Sharing the kinetic energy among the terms of the potential −0.25/r − 1/√r

In the continuum in three dimensions, H = −∇² + V(r) (ħ = 1, mass ½), with V(r) = −0.25/r − 1/√r. Bound the lowest level E for ℓ = 0, ℓ = 1 and ℓ = 3 by splitting H into two one-term problems. Errors, in brackets, are relative to the binding energy.

Bounds are rounded outwards (lower ones down, upper ones up), and the scaled levels ε are rounded down. Errors come from the printed numbers.

Give each term a share x of T = −∇². The lowest level of a sum is at least the sum of the lowest levels, which by scaling are 0.0625ε/x for −0.25/r and ε/x^(1/3) for −1/√r. Each ε is the level for coefficients of unit size. It depends on λ, where the centrifugal term is (λ² − ¼)/r². For −1/r, ε = −1/(1 + 2λ)². Validated node counts bound ε from below in the other cases. The best shares make ⟨T⟩ equal in the pieces' own ground states. Next, λ²/r² can have its own shares y, so that a piece's kinetic part is proportional to x(−d²/dr² − 1/(4r²)) + yλ²/r², and its own λ is λ√(y/x). The best y make the pieces agree on ⟨1/r²⟩ too. Moments are uncertified, as is a piece's slack, which is its energy in the true state minus its lowest level. Errors are measured from the middle of the true level's interval.

For ℓ = 0, λ = 0.5, and the true level has −0.5435583 < E < −0.5435582, ⟨T⟩ ≈ 0.220 and ⟨1/r²⟩ ≈ 0.403. With ε = −0.25 and −0.438042, equal shares give −0.0313 − 0.5519, or E ≥ −0.584 (7.4%), and ⟨T⟩ ≈ 0.0625 and 0.368. Shares 0.266 and 0.734 give −0.058741 − 0.485606, or E ≥ −0.54435 (0.15%), with ⟨T⟩ ≈ 0.221 and 0.221, and ⟨1/r²⟩ ≈ 0.442 and 0.391. With both kinds of share:
term | x | y | own λ | ε | level | ⟨1/r²⟩ | share of slack
−0.25/r | 0.22 | 0.317 | 0.60019 | −0.206541 | −0.058676 | 0.404 | 76%
−1/√r | 0.78 | 0.683 | 0.46788 | −0.44656 | −0.485119 | 0.404 | 24%
This sums to E ≥ −0.54380 (0.044%), so y removes 69% of the error. The radial function exp(−½r/b) has ⟨H⟩ ≈ 0.25/b² − 0.125/b − 0.66467/√b. At b = 1.07 that is 0.21836 − 0.11682 − 0.64256, so E ≤ −0.5410 (0.47%). The radial function exp(−½(r/b)^1.2) has ⟨H⟩ ≈ 0.46702325/b² − 0.1697732/b − 0.78094582/√b. At b = 1.46 that is 0.2190952 − 0.1162830 − 0.6463154, so E ≤ −0.543503 (0.010%).

For ℓ = 1, λ = 1.5, and the true level has −0.32772952 < E < −0.32772951, ⟨T⟩ ≈ 0.124 and ⟨1/r²⟩ ≈ 0.0393. With ε = −0.0625 and −0.286611, equal shares give −0.0078 − 0.3611, or E ≥ −0.369 (13%), and ⟨T⟩ ≈ 0.0156 and 0.241. Shares 0.178 and 0.822 give −0.021945 − 0.305963, or E ≥ −0.32791 (0.055%), with ⟨T⟩ ≈ 0.123 and 0.124, and ⟨1/r²⟩ ≈ 0.0411 and 0.0390. With both kinds of share:
term | x | y | own λ | ε | level | ⟨1/r²⟩
−0.25/r | 0.13 | 0.195 | 1.8371 | −0.0457698 | −0.0220047 | 0.0394
−1/√r | 0.87 | 0.805 | 1.4429 | −0.291876 | −0.3057445 | 0.0393
This sums to E ≥ −0.327750 (0.0063%), so y removes 89% of the error. The radial function r exp(−½(r/b)^1.2) has ⟨H⟩ ≈ 0.56388287/b² − 0.09352747/b − 0.59560447/√b. At b = 2.13 that is 0.12428814 − 0.04390961 − 0.40810146, so E ≤ −0.3277229 (0.0020%).

For ℓ = 3, λ = 3.5, and the true level has −0.20010607 < E < −0.20010606, ⟨T⟩ ≈ 0.0723 and ⟨1/r²⟩ ≈ 0.00503. With ε = −0.015625 and −0.184006, equal shares give −0.0020 − 0.2318, or E ≥ −0.234 (17%), and ⟨T⟩ ≈ 0.00391 and 0.155. Shares 0.116 and 0.884 give −0.0084186 − 0.1917261, or E ≥ −0.200145 (0.019%), with ⟨T⟩ ≈ 0.0726 and 0.0723, and ⟨1/r²⟩ ≈ 0.00518 and 0.00502. With both kinds of share:
term | x | y | own λ | ε | level | ⟨1/r²⟩
−0.25/r | 0.083 | 0.122 | 4.2434 | −0.0111115 | −0.00836709 | 0.00501
−1/√r | 0.917 | 0.878 | 3.4248 | −0.186282 | −0.19174076 | 0.00504
This sums to E ≥ −0.2001079 (0.00092%), so y removes 95% of the error. The radial function r³ exp(−½(r/b)^1.2) has ⟨H⟩ ≈ 0.6942443/b² − 0.05197515/b − 0.4499959/√b. At b = 3.1 that is 0.07224186 − 0.01676618 − 0.25558050, so E ≤ −0.2001048 (0.00063%).